Ternary alloy on the honeycomb lattice: how to share the energy among clusters

The infinite honeycomb lattice consists of the integer points (x, y) with x − y not divisible by 3, with metric R² = x² + xy + y². Each site holds an atom X, Y or Z. An X or Y has the energy −μ, and a pair of them has V, labelled by its symmetry class and species. Z has no energy.

class | R² | example | pairs per site
1 | 1 | (1,0) to (0,1) | 3/2
2 | 3 | (2,0) to (0,1) | 3

Bound the ground-state energy per site, E₀, for (V₁_XX, V₁_YY, V₁_XY, V₂_XX, V₂_YY, V₂_XY, μ_X, μ_Y) = (5, 1, 4, 2, 1, 1, 8, 6), (8, 5, −6, 5, 5, 4, 9, 8) and (4, 1, 1, 1, 2, 1, 9, 9).

With θ and P the fractions of sites and of ordered pairs that hold those species, the energy per site is E = (3/2)V₁_XX P₁_XX + (3/2)V₁_YY P₁_YY + 3V₁_XY P₁_XY + 3V₂_XX P₂_XX + 3V₂_YY P₂_YY + 6V₂_XY P₂_XY − μ_X θ_X − μ_Y θ_Y. If a cluster's energy ε averages to E over its symmetry images, then E₀ ≥ min ε. Equal shares divide each coefficient by the number of such terms in the cluster. Optimized shares, from a linear program, move weight between terms that are congruent under the lattice's symmetries. Consistent marginals also allow differences of congruent products that are not in H, which average to zero too. Every bound is checked exactly on all states. The clusters need not be nested, and a site's letter also stands for its value.

sites | cluster | terms in θ_X, θ_Y, P₁_XX, P₁_YY, P₁_XY, P₂_XX, P₂_YY, P₂_XY | states up to symmetry
4 | a (1,−1), b (1,0), c (2,0), d (0,1) | 4, 4, 3, 3, 6, 3, 3, 6 | 30
6 | a (1,0), b (2,0), c (0,1), d (2,1), e (0,2), f (1,2) | 6, 6, 6, 6, 12, 6, 6, 12 | 92
7 | a (1,0), b (2,0), c (−1,1), d (0,1), e (2,1), f (0,2), g (1,2) | 7, 7, 7, 7, 14, 8, 8, 16 | 1215

The 4-site cluster can be checked by hand. The table below lists its states up to symmetry, with their sums of the terms in θ_X, θ_Y, P₁_XX, P₁_YY, P₁_XY, P₂_XX, P₂_YY, P₂_XY, and their energies.
For (5, 1, 4, 2, 1, 1, 8, 6), equal shares for (θ_X, θ_Y, P₁_XX, P₁_YY, P₁_XY, P₂_XX, P₂_YY, P₂_XY) are (−2, −3/2, 5/2, 1/2, 2, 2, 1, 1), which gives ε₁ ≥ −5/2. Adding (1/7)(aˣ + cˣ + dˣ) − (3/7)bˣ − (1/14)(aʸ + cʸ + dʸ) + (3/14)bʸ (aˣ is 1 if a holds X, and otherwise 0), which averages to 0, gives ε₁′ ≥ −17/7.
For (8, 5, −6, 5, 5, 4, 9, 8), equal shares are (−9/4, −2, 4, 5/2, −3, 5, 5, 4), which gives ε₂ ≥ −15/2. Adding −(47/20)(aˣ + cˣ + dˣ) + (141/20)bˣ − (12/5)(aʸ + cʸ + dʸ) + (36/5)bʸ, which averages to 0, gives ε₂′ ≥ −5.
For (4, 1, 1, 1, 2, 1, 9, 9), equal shares are (−9/4, −9/4, 2, 1/2, 1/2, 1, 2, 1), which gives ε₃ ≥ −19/4. Adding −(1/36)(aˣ + cˣ + dˣ) + (1/12)bˣ − (13/36)(aʸ + cʸ + dʸ) + (13/12)bʸ + (1/9)(aʸbˣ + bˣcʸ + bˣdʸ) − (1/9)(aˣbʸ + bʸcˣ + bʸdˣ), which averages to 0, gives ε₃′ ≥ −25/6.

abcd | sums of its terms | 2ε₁ | 14ε₁′ | 4ε₂ | 10ε₂′ | 4ε₃ | 18ε₃′
ZZZZ | 0, 0, 0, 0, 0, 0, 0, 0 | 0 | 0 | 0 | 0 | 0 | 0
ZZZX | 1, 0, 0, 0, 0, 0, 0, 0 | −4 | −26 | −9 | −46 | −9 | −41
ZZZY | 0, 1, 0, 0, 0, 0, 0, 0 | −3 | −22 | −8 | −44 | −9 | −47
ZZXX | 2, 0, 0, 0, 0, 1, 0, 0 | −4 | −24 | 2 | −42 | −14 | −64
ZZXY | 1, 1, 0, 0, 0, 0, 0, 1 | −5 | −34 | −1 | −50 | −14 | −70
ZZYY | 0, 2, 0, 0, 0, 0, 1, 0 | −4 | −30 | 4 | −38 | −10 | −58
ZXZZ | 1, 0, 0, 0, 0, 0, 0, 0 | −4 | −34 | −9 | 48 | −9 | −39
ZXZX | 2, 0, 1, 0, 0, 0, 0, 0 | −3 | −25 | −2 | 42 | −10 | −44
ZXZY | 1, 1, 0, 0, 1, 0, 0, 0 | −3 | −28 | −29 | −26 | −16 | −75
ZXXX | 3, 0, 2, 0, 0, 1, 0, 0 | 2 | 12 | 25 | 86 | −7 | −31
ZXXY | 2, 1, 1, 0, 1, 0, 0, 1 | 0 | −5 | −6 | 8 | −13 | −62
ZXYY | 1, 2, 0, 0, 2, 0, 1, 0 | 0 | −8 | −29 | −50 | −15 | −75
ZYZZ | 0, 1, 0, 0, 0, 0, 0, 0 | −3 | −18 | −8 | 52 | −9 | −21
ZYZX | 1, 1, 0, 0, 1, 0, 0, 0 | −3 | −16 | −29 | −24 | −16 | −55
ZYZY | 0, 2, 0, 1, 0, 0, 0, 0 | −5 | −33 | −6 | 33 | −16 | −59
ZYXX | 2, 1, 0, 0, 2, 1, 0, 0 | 1 | 14 | −30 | −50 | −19 | −71
ZYXY | 1, 2, 0, 1, 1, 0, 0, 1 | −3 | −17 | −11 | −3 | −19 | −75
ZYYY | 0, 3, 0, 2, 0, 0, 1, 0 | −5 | −34 | 16 | 64 | −15 | −61
XZXX | 3, 0, 0, 0, 0, 3, 0, 0 | 0 | 6 | 33 | 12 | −15 | −69
XZXY | 2, 1, 0, 0, 0, 1, 0, 2 | −3 | −18 | 26 | −6 | −15 | −75
XZYY | 1, 2, 0, 0, 0, 0, 1, 2 | −4 | −28 | 27 | −4 | −11 | −63
XXXX | 4, 0, 3, 0, 0, 3, 0, 0 | 11 | 77 | 72 | 180 | 0 | 0
XXXY | 3, 1, 2, 0, 1, 1, 0, 2 | 7 | 46 | 37 | 92 | −6 | −31
XXYY | 2, 2, 1, 0, 2, 0, 1, 2 | 5 | 29 | 10 | 24 | −8 | −44
XYXX | 3, 1, 0, 0, 3, 3, 0, 0 | 9 | 72 | −11 | −26 | −18 | −69
XYXY | 2, 2, 0, 1, 2, 1, 0, 2 | 3 | 27 | 4 | 11 | −18 | −73
XYYY | 1, 3, 0, 2, 1, 0, 1, 2 | −1 | −4 | 27 | 68 | −14 | −59
YZYY | 0, 3, 0, 0, 0, 0, 3, 0 | −3 | −24 | 36 | 18 | −3 | −33
YXYY | 1, 3, 0, 0, 3, 0, 3, 0 | 5 | 26 | −9 | −24 | −6 | −39
YYYY | 0, 4, 0, 3, 0, 0, 3, 0 | −3 | −21 | 58 | 145 | −6 | −27

For (5, 1, 4, 2, 1, 1, 8, 6), take species X where 4x − y ≡ 1, 20 mod 21; species Y for 7, 8, 10, 11, 13, 14; otherwise species Z (14-site √7×√7 cell). Its moments (θ_X, θ_Y, P₁_XX, P₁_YY, P₁_XY, P₂_XX, P₂_YY, P₂_XY) are (1/7, 3/7, 0, 2/7, 0, 0, 1/7, 1/14), so E₀ ≤ −17/7. The table gives a lowest state of each cluster under equal shares, and its lower bounds. Gaps, in brackets, are relative to the ordering energy (a uniformly random configuration’s energy minus this one’s), −2/3 + 17/7 = 37/21. Consistent marginals gain nothing over optimized shares on these clusters. An entry “same” repeats the bound to its left.

sites | lowest state | equal | optimized
4 | ZZXY | −5/2 (4.1%) | −17/7
6 | ZZXXZZ | −8/3 (14%) | same
7 | ZXXZZYY | −85/28 (34%) | −17/7

So E₀ = −17/7. On 4 sites equal shares pick ZZXY, which, averaged over the cluster's symmetries, gives ⟨bˣ⟩ = 0 but ⟨aˣ⟩ = 1/3, although these are congruent.

For (8, 5, −6, 5, 5, 4, 9, 8), take species Y at (0,−1), (2,0), (0,1), (1,3); species X at (−1,0), (1,0), (0,2), (0,4); otherwise species Z, with periods (3,−3), (3,3) (12-site cell). Its moments are (1/3, 1/3, 0, 0, 2/9, 1/9, 1/9, 1/18), so E₀ ≤ −5. Gaps, in brackets, are relative to the ordering energy, 1/2 + 5 = 11/2. Consistent marginals gain nothing over optimized shares on these clusters.

sites | lowest state | equal | optimized
4 | ZYXX | −15/2 (45%) | −5
6 | ZZXYYX | −31/6 (3.0%) | same
7 | ZZXYYZX | −83/14 (17%) | −5

So E₀ = −5. On 4 sites equal shares pick ZYXX, which gives ⟨bʸ⟩ = 1 but ⟨aʸ⟩ = 0.

For (4, 1, 1, 1, 2, 1, 9, 9), take species Y at (1,0), (0,1), (1,3), (0,4); species X at (0,−1), (2,0), (−1,1), (1,2); otherwise species Z, with periods (3,−3), (3,3) (12-site cell). Its moments are (1/3, 1/3, 0, 1/9, 1/9, 1/9, 0, 1/6), so E₀ ≤ −25/6. Gaps, in brackets, are relative to the ordering energy, −19/6 + 25/6 = 1. Consistent marginals gain nothing over optimized shares on these clusters.

sites | lowest state | equal | optimized
4 | ZYXX | −19/4 (58%) | −25/6
6 | ZXYYXZ | −9/2 (33%) | same
7 | ZXXZYXY | −261/56 (49%) | −25/6

So E₀ = −25/6.

The linear programs for the two largest clusters took 0.04 s on 6 sites and 0.7 s on 7 sites.